Ising network of seven spins with a mode that stretches one bond and shortens another

With Pauli matrices X, Y, Z, and no cut-off on the quanta, whose energy is the unit,
H = h + a†a + gV(a + a†), g = 0.6,
h = X₁ + X₂ + X₃ + X₄ + X₅ + X₆ + X₇ + 0.5(Z₁Z₂ + Z₂Z₃ + Z₂Z₅ + Z₂Z₆ + Z₃Z₄ + Z₄Z₅ + Z₄Z₆ + Z₄Z₇),
V = −Z₂Z₅ + Z₃Z₄.
Enclose the lowest energy E.

Bounds are rounded outwards (lower ones down, upper ones up). Gaps come from the printed numbers.

h has the lowest level −7.586. With |A|² = A†A, dropping |a + gV|² leaves h − 0.36V² ≥ −8.260, where
V² = 2 − 2Z₂Z₃Z₄Z₅.
The bound ignores the commutators
C = [h, V] = 2i(Y₂Z₅ + Z₂Y₅ − Y₃Z₄ − Z₃Y₄),
D = [V, C] = −4(X₂ + X₃ + X₄ + X₅),
C†C = 16 + 8(X₂X₅ + X₃X₄) − 8(Y₂Y₃Z₄Z₅ + Y₂Z₃Y₄Z₅ + Z₂Y₃Z₄Y₅ + Z₂Z₃Y₄Y₅).

Eigenstates have ⟨[H, Va]⟩ = ⟨(C − V)a − gV²⟩ = 0. Adding cg times this and its adjoint turns the square into |a + g(1 − c)V − gcC|², and leaves h − g²[(1 + c²)V² − c(1 − c)D + c²C†C]. Its lowest level, a lower bound on E for any c, is at least −8.039 at c = 0.05, −7.897 at 0.1, −7.833 at 0.15, −7.852 at 0.2 and −7.963 at 0.25 (near the best of eleven values tried, 50 ms in all). For c = 0.15 the operator is
h − 0.3681V² + 0.0459D − 0.0081C†C = −0.8658 + X₁ + X₆ + X₇ + 0.8164(X₂ + X₃ + X₄ + X₅) + 0.5(Z₁Z₂ + Z₂Z₃ + Z₂Z₅ + Z₂Z₆ + Z₃Z₄ + Z₄Z₅ + Z₄Z₆ + Z₄Z₇) − 0.0648(X₂X₅ + X₃X₄) + 0.0648(Y₂Y₃Z₄Z₅ + Y₂Z₃Y₄Z₅ + Z₂Y₃Z₄Y₅ + Z₂Z₃Y₄Y₅) + 0.7362Z₂Z₃Z₄Z₅.

The adiabatic bound works with the coordinate q = (a + a†)/2 instead. The zero-point energy of an oscillator of frequency κ gives a†a ≥ (1 − κ²)q² − (1 − κ)/2, and what is left can be minimized at each q. The lowest level of h + 1.2qV is concave in q, so it lies above its chords, and its slope is at most 2.4 in size. At q = 0, ±0.2, …, ±1.4 it is at least −7.586, −7.609, −7.678, −7.793, −7.953, −8.155, −8.397, −8.674. With κ = 0.6 the worst piece is −7.586 − 0.115q + 0.64q² − 0.2, at q ≈ 0.090, so E ≥ −7.792. A finer and wider grid gives −7.762 at κ = 0.65, and a coherent state at q = 0 gives E ≤ −7.585.

Ritz gives −7.701 with 1 quantum, −7.7212 with 2 and −7.72631 with 4. From below, E ≥ x if every 128×128 pivot Fₙ = h + n − x − (n + 1)g²VFₙ₊₁⁻¹V is positive, where a completed square shows Fₙ ≥ n/2 for large n. With that and Ritz at 19 quanta, E is in [−7.7264658, −7.7264657] (0.4 s). Relative to the shift from h's level (≈ 0.140) the gaps are 381% (square), 76% (commutator) and 25% (adiabatic).

uncertified means | h | V² | D | C†C
lowest level at c = 0 | −7.50 | 2.11 | 14.44 | 25.82
at c = 0.15 | −7.54 | 1.96 | 14.10 | 26.65
Ritz state, with ⟨a†a⟩ ≈ 0.064 | −7.44 | 1.83 | 13.51 | 29.76

As g varies, with the lower bounds on the left:
g | square | commutator (c) | adiabatic (κ) | E | coherent state
0.15 | −7.624 | −7.600 (0.15) | −7.596 (0.98) | [−7.594, −7.593] | −7.585
0.3 | −7.739 | −7.641 (0.15) | −7.627 (0.92) | [−7.616, −7.615] | −7.585
0.45 | −7.944 | −7.715 (0.15) | −7.677 (0.82) | [−7.658, −7.657] | −7.585
0.6 | −8.260 | −7.833 (0.15) | −7.762 (0.65) | [−7.727, −7.726] | −7.585
0.9 | −9.330 | −8.316 (0.15) | −8.365 (0.1) | [−8.113, −8.112] | −7.894
1.2 | −11.161 | −10.147 (0.1) | −10.393 (0.05) | [−9.936, −9.935] | −9.903